4 + 4 + 1 unequal charges on the sphere S² with the long-range repulsion −r

9 classical particles lie on the unit sphere in ℝ³: 4 of kind A with charge q = 1, 4 of kind B with charge q = 2 and 1 of kind C with charge q = 6. A pair at chord distance r has the energy qq′ times −r. Enclose the lowest total energy E₀.

Bounds are rounded outwards (lower ones down, upper ones up). Unless stated otherwise, gaps come from the printed bounds.

With t = x·y = 1 − r²/2, two unit charges have f(t) = −(2 − 2t)^(1/2). The zonal polynomials of S² are P₁ = t, P₂ = (3t² − 1)/2, P₃ = (5t³ − 3t)/2, P₄ = (35t⁴ − 30t² + 3)/8, … By the addition theorem, Σ_ij z_i z_j P_k(t_ij) ≥ 0 for any weights z.

First take z = q. Then any h = Σ c_k P_k ≤ f with c₁, c₂, … ≥ 0 gives E₀ ≥ [324c₀ − 56h(1)]/2, as Σq = 18 and Σq² = 56. That is the Delsarte–Yudin problem for M = 81/14 ≈ 5.786 equal particles. If their low multipoles vanished, a particle's partners would have Σ t^j = M⟨t^j⟩ − 1, with the uniform average ⟨t^j⟩, that is −1, 0.9286, −1, … The best h of degree m touches f at the nodes t of their Gauss or Radau rule, with weights w, and proves 28 Σ w f. The table uses the unrounded t and w.
m | t (w) | f(t) | lower bound
1 | −0.209 (4.79) | −1.555 | −208.37
2 | −1 (0.93), −0.019 (3.86) | −2.000, −1.427 | −206.15

A single h touches f at the same t for all pairs, whatever their charges. Instead give pairs of the kinds a and b their own h_ab = c_ab + Σ G_k[a, b] P_k ≤ f. If the matrices G_k are positive semidefinite, each multipole term T_k = ½ Σ_ij q_i q_j G_k[a_i, a_j] P_k(t_ij) is nonnegative, and E is a constant plus Σ_pairs qq′(f − h_ab) + Σ T_k. A certificate of degree 3, checked in interval arithmetic, is
h_AA = −1.34806 + 0.7789 P₁ + 0.1482 P₂ + 0.0547 P₃
h_AB = −1.34893 + 0.7668 P₁ + 0.1382 P₂ + 0.04 P₃
h_AC = −1.39902 + 0.6509 P₁ + 0.0379 P₂ − 0.012 P₃
h_BB = −1.35152 + 0.7551 P₁ + 0.129 P₂ + 0.0293 P₃
h_BC = −1.40402 + 0.6409 P₁ + 0.0353 P₂ − 0.0088 P₃
The lone C has no pair of its own, and G_k[C, C] = 0.544, 0.0098, 0.0027. The G_k pass an exact positivity test, with determinants 1.1×10⁻⁹, 1.7×10⁻⁹, 1.5×10⁻¹⁰. The constant is qq′c_ab for each pair, less ½q² Σ_k G_k[a, a] for each particle:
E₀ ≥ 6 × (−1.34806) + 32 × (−1.34893) + 24 × (−1.39902) + 24 × (−1.35152) + 48 × (−1.40402) − 2 × 0.9818 − 8 × 0.9134 − 18 × 0.5565 = −203.94784.

Semidefinite programs give the best certificates. The middle columns are the dual optimum's nearest shell with at least 0.05 partners, as t (partners), and are uncertified.
degree | A around A | A around B | A around C | B around B | B around C | lower bound | seconds
1 | 0.108 (3) | 0.054 (4) | −0.359 (4) | −0.003 (3) | −0.441 (4) | −207.07 | 0.06
2 | 0.434 (3) | 0.335 (2.86) | −0.378 (4) | 0.223 (2.72) | −0.468 (4) | −204.672 | 0.1
3 | 0.583 (1.75) | 0.453 (2.92) | −0.226 (2.21) | 0.319 (1.44) | −0.346 (4) | −203.941 | 0.2
4 | 0.696 (1.53) | 0.502 (2.27) | −0.229 (2.56) | 0.325 (1.72) | −0.342 (3.72) | −203.8338 | 0.2
7 | 0.68 (1.76) | 0.495 (2.34) | −0.193 (1.57) | 0.333 (1.45) | −0.317 (4) | −203.8214 | 0.3
14 | 0.68 (1.86) | 0.495 (2.26) | −0.195 (1.57) | 0.335 (1.49) | −0.317 (4) | −203.8213 | 0.6

The best of 800 numerical descents (point group Cs) has its nearest pairs in these ranges (up to four in a row).
pairs | t (partners) | energy of all such pairs
A around A | 0.76 (1), 0.61 (1), −0.001 (1) | −5.98754
A around B | 0.6 (0.5), 0.48 to 0.44 (1), 0.32 (0.5), −0.02 (0.5) | −42.62727
A around C | −0.2 (2), −0.88 (1), −0.98 (1) | −42.11428
B around B | 0.43 to 0.4 (1.5), −0.55 to −0.6 (1.5) | −34.15480
B around C | −0.32 to −0.38 (4) | −78.90499
So −203.8213 ≤ E₀ ≤ −203.7888. Relative to the correlation energy (the 25.12 saved over random positions), the gap is 9.4% with a single h of degree 2, and with matrices 13% at degree 1, 3.5% at 2, 0.61% at 3, 0.18% at 4, 0.13% at 7 and 0.13% at 14.

From unrounded values, the last gap comes from T₆ (19%), f − h on AB pairs (19%), f − h on BB pairs (13%), T₅ (11%) and other terms, each no larger (38% in all). In the degree-14 certificate, the top eigenvectors of G₁, G₂, …, times the charges, weight a C 5.01, 1.42, −1.52, −1.19 times as much as an A, against the charge ratio 6.